Lowest level of a hexomino with hard, attractive and free walls

A · B ·
C D E F

In the union of these 6 unit squares, a particle has the energy ∫|∇ψ|² + ∮αψ², so that ∂ψ/∂n + αψ = 0 on the boundary. Here α = 0 (free, or Neumann) along the left of AC, the left of B and the top of B; α = −1 along the right of A, the top of D and the right of B; and α = ∞ (hard, ψ = 0) on every other wall. Bound the lowest eigenvalue λ, in the continuum, and decide its sign. How does λ respond to a change of one wall?

Bounds are rounded outwards (lower ones down, upper ones up). Gaps come from the printed numbers.

Along a straight run of squares, the energy per unit probability is at least the lowest level of an interval with the same length and end coefficients.

direction | runs | length | α at the ends | level ≥
along x | A, B | 1 | −1, 0 | −1.440
along x | CDEF | 4 | 0, ∞ | 0.154
along y | AC | 2 | ∞, ∞ | 2.467
along y | BE | 2 | 0, ∞ | 0.616
along y | D | 1 | −1, ∞ | 0
along y | F | 1 | ∞, ∞ | 9.869

No square's two runs are cheaper than B's, so slicing gives λ ≥ −0.824.

From above, try a piecewise bilinear ψ with these corner values:

 0  0  9 18  ·
 1  3  7  0  0
 0  0  0  0  0

Summed over A to F, ∫|∇ψ|² = (34 + 862 + 34 + 190 + 196 + 0)/6 = 658/3 and ∫ψ² = (52 + 2968 + 52 + 316 + 196 + 0)/36 = 896/9. The integral of ψ² is 412/3 where α = −1. So λ ≤ 369/448 ≤ 0.8237.

Hersch's method gives each shared edge its own number p, and adds p∫ψ² over that edge to the energy on one side and −p∫ψ² on the other, which changes nothing in total. Each square then separates into intervals with these Robin coefficients at their ends (α at walls), and λ is at least the lowest square's level. The table gives each interval's two coefficients and its ground state, with rounded constants and coordinates measured within the square, and adds up the exact levels, each rounded down.

square | x ends: ground state | y ends: ground state | level ≥
A | (0, −1): cosh(1.20x) | (−0.6, ∞): sin(1.05(1−y)) | −1.440 + 1.108 = −0.332
B | (0, −1): cosh(1.20x) | (1.8, 0): cos(1.04(1−y)) | −1.440 + 1.091 = −0.349
C | (0, −1.8): cosh(1.88x) | (∞, 0.6): sin(1.88y) | −3.554 + 3.533 = −0.021
D | (1.8, −0.8): sinh(0.576x + 0.33) | (∞, −1): y | −0.332
E | (0.8, 3.2): sin(1.58(1−x) + 0.46) | (∞, −1.8): sinh(1.68y) | 2.498 − 2.819 = −0.321
F | (−3.2, ∞): sinh(3.19(1−x)) | (∞, ∞): sin(πy) | −10.171 + 9.869 = −0.302

Hence λ ≥ −0.349, set by B. Subdividing tightens this. Each row below uses the optimal p on its grid for the lower bound, and Rayleigh–Ritz with piecewise biquadratic functions for the upper one. The best trial state's kinetic energy is 1.68. Graded parts grow as 1:3:5:… from both ends.

parts per side | numbers p | functions | lower | upper | gap/kinetic energy | time
1 | 5 | 23 | −0.344 | 0.163 | 30% | 9 ms
2 equal | 34 | 95 | −0.287 | 0.071 | 21% | 20 ms
4 graded | 164 | 383 | −0.180 | −0.012 | 10% | 40 ms
8 graded | 712 | 1535 | −0.119 | −0.045 | 4.4% | 0.1 s
16 graded | 2960 | 6143 | −0.0890 | −0.0577 | 1.9% | 0.4 s

The attraction pulls λ below zero, which row 3 above is the first to prove.

With a single wall changed, the same two methods give these enclosures of λ, for seven of the ten walls.

wall | α | lower | upper
top of D | −1 → 0 | −0.0509 | −0.0053
top of B | 0 → ∞ | 1.526 | 1.534
left of B | 0 → ∞ | 1.453 | 1.527
left of AC | 0 → ∞ | −0.0965 | −0.0515
right of B | −1 → 0 | 0.987 | 1.016
right of A | −1 → 0 | −0.0963 | −0.0514
top of F | ∞ → 0 | −0.3093 | −0.3073